18 + 8 unequal charges on the sphere S² with the long-range repulsion −r

26 classical particles lie on the unit sphere in ℝ³: 18 of kind A with charge q = 1 and 8 of kind B with charge q = 3. A pair at chord distance r has the energy qq′ times −r. Enclose the lowest total energy E₀.

Bounds are rounded outwards (lower ones down, upper ones up). Unless stated otherwise, gaps come from the printed bounds, and shares of the gap are rounded so that they add up.

With t = x·y = 1 − r²/2, two unit charges have f(t) = −(2 − 2t)^(1/2). The zonal polynomials of S² are P₁ = t, P₂ = (3t² − 1)/2, P₃ = (5t³ − 3t)/2, P₄ = (35t⁴ − 30t² + 3)/8, … By the addition theorem, Σ_ij z_i z_j P_k(t_ij) ≥ 0 for any weights z.

First take z = q. Then any h = Σ c_k P_k ≤ f with c₁, c₂, … ≥ 0 gives E₀ ≥ [1764c₀ − 90h(1)]/2, as Σq = 42 and Σq² = 90. That is the Delsarte–Yudin problem for M = 98/5 ≈ 19.6 equal particles. If their low multipoles vanished, a particle's partners would have Σ t^j = M⟨t^j⟩ − 1, with the uniform average ⟨t^j⟩, that is −1, 5.5333, −1, 2.92, −1, 1.8, … The best h of degree m touches f at the nodes t of their Gauss or Radau rule, with weights w, and proves 45 Σ w f. The table uses the unrounded t and w.
m | t (w) | f(t) | lower bound
1 | −0.054 (18.6) | −1.452 | −1215.1
2 | −1 (4.6), 0.258 (14) | −2.000, −1.219 | −1181.9
3 | −0.607 (9.12), 0.479 (9.48) | −1.793, −1.021 | −1171.41
4 | −1 (1.99), −0.349 (9.24), 0.573 (7.37) | −2.000, −1.643, −0.9244 | −1168.87
5 | −0.802 (4.79), −0.112 (7.9), 0.631 (5.91) | −1.898, −1.491, −0.8592 | −1167.938
6 | −1 (0.96), −0.661 (5.26), −0.011 (6.97), 0.649 (5.41) | −2.000, −1.823, −1.422, −0.8381 | −1167.765

A single h touches f at the same t for all pairs, whatever their charges. Instead give pairs of the kinds a and b their own h_ab = c_ab + Σ G_k[a, b] P_k ≤ f. If the matrices G_k are positive semidefinite, each multipole term T_k = ½ Σ_ij q_i q_j G_k[a_i, a_j] P_k(t_ij) is nonnegative, and E is a constant plus Σ_pairs qq′(f − h_ab) + Σ T_k. A certificate of degree 4, checked in interval arithmetic, is
h_AA = −1.34184 + 0.7844 P₁ + 0.166 P₂ + 0.0618 P₃ + 0.022 P₄
h_AB = −1.34281 + 0.777 P₁ + 0.157 P₂ + 0.0514 P₃ + 0.0142 P₄
h_BB = −1.34491 + 0.7697 P₁ + 0.1485 P₂ + 0.0432 P₃ + 0.0093 P₄
The G_k pass an exact positivity test, with determinants 2.4×10⁻⁵, 2.0×10⁻⁶, 2.8×10⁻⁵, 3.0×10⁻⁶. The constant is qq′c_ab for each pair, less ½q² Σ_k G_k[a, a] for each particle:
E₀ ≥ 153 × (−1.34184) + 432 × (−1.34281) + 252 × (−1.34491) − 9 × 1.0342 − 36 × 0.9707 = −1168.56576.

Semidefinite programs give the best certificates. The middle columns are the dual optimum's nearest shell with at least 0.05 partners, as t (partners), and are uncertified.
degree | A around A | A around B | B around B | lower bound | seconds
1 | 0.006 (17) | −0.047 (18) | −0.102 (7) | −1215.0 | 0.04
2 | 0.34 (13.57) | 0.266 (12.91) | 0.187 (5.53) | −1181.7 | 0.07
4 | 0.687 (8.43) | 0.573 (5.48) | 0.459 (3.74) | −1168.52 | 0.1
6 | 0.805 (5.23) | 0.631 (4.27) | 0.491 (3.35) | −1167.223 | 0.2
9 | 0.835 (4.77) | 0.672 (1.9) | 0.51 (4.03) | −1167.0096 | 0.3
15 | 0.839 (4.68) | 0.668 (1.75) | 0.515 (4.04) | −1166.9991 | 0.5
24 | 0.839 (4.63) | 0.669 (1.74) | 0.515 (4.04) | −1166.9982 | 1.2

The best of 800 numerical descents (point group C2) has its nearest pairs in these ranges (up to four in a row).
pairs | t (partners) | energy of all such pairs
A around A | 0.88 to 0.77 (4.33), 0.66 to 0.16 (7), 0.04 to −0.13 (2.44), −0.19 to −0.39 (1.56) | −171.741787
A around B | 0.71 to 0.63 (2.25), 0.36 (0.25), 0.29 to 0.12 (2.75), 0.02 to −0.37 (5.75) | −663.706111
B around B | 0.54 to 0.48 (3.75), −0.26 (0.5), −0.32 to −0.35 (1.75), −0.44 (0.5) | −331.521098
So −1166.9982 ≤ E₀ ≤ −1166.9689. Relative to the correlation energy (the 50.97 saved over random positions), the gap is 1.6% with a single h of degree 6, and with matrices 94% at degree 1, 29% at 2, 3.0% at 4, 0.50% at 6, 0.080% at 9, 0.059% at 15 and 0.057% at 24.

From unrounded values, the last gap comes from f − h on AA pairs (22%), f − h on AB pairs (14%), T₄ (11%), f − h on BB pairs (10%) and other terms, each no larger (43% in all). In the degree-24 certificate, the top eigenvectors of G₁, G₂, …, times the charges, weight a B 2.96, 2.77, 2.39, 1.85, 1.11 times as much as an A, against the charge ratio 3.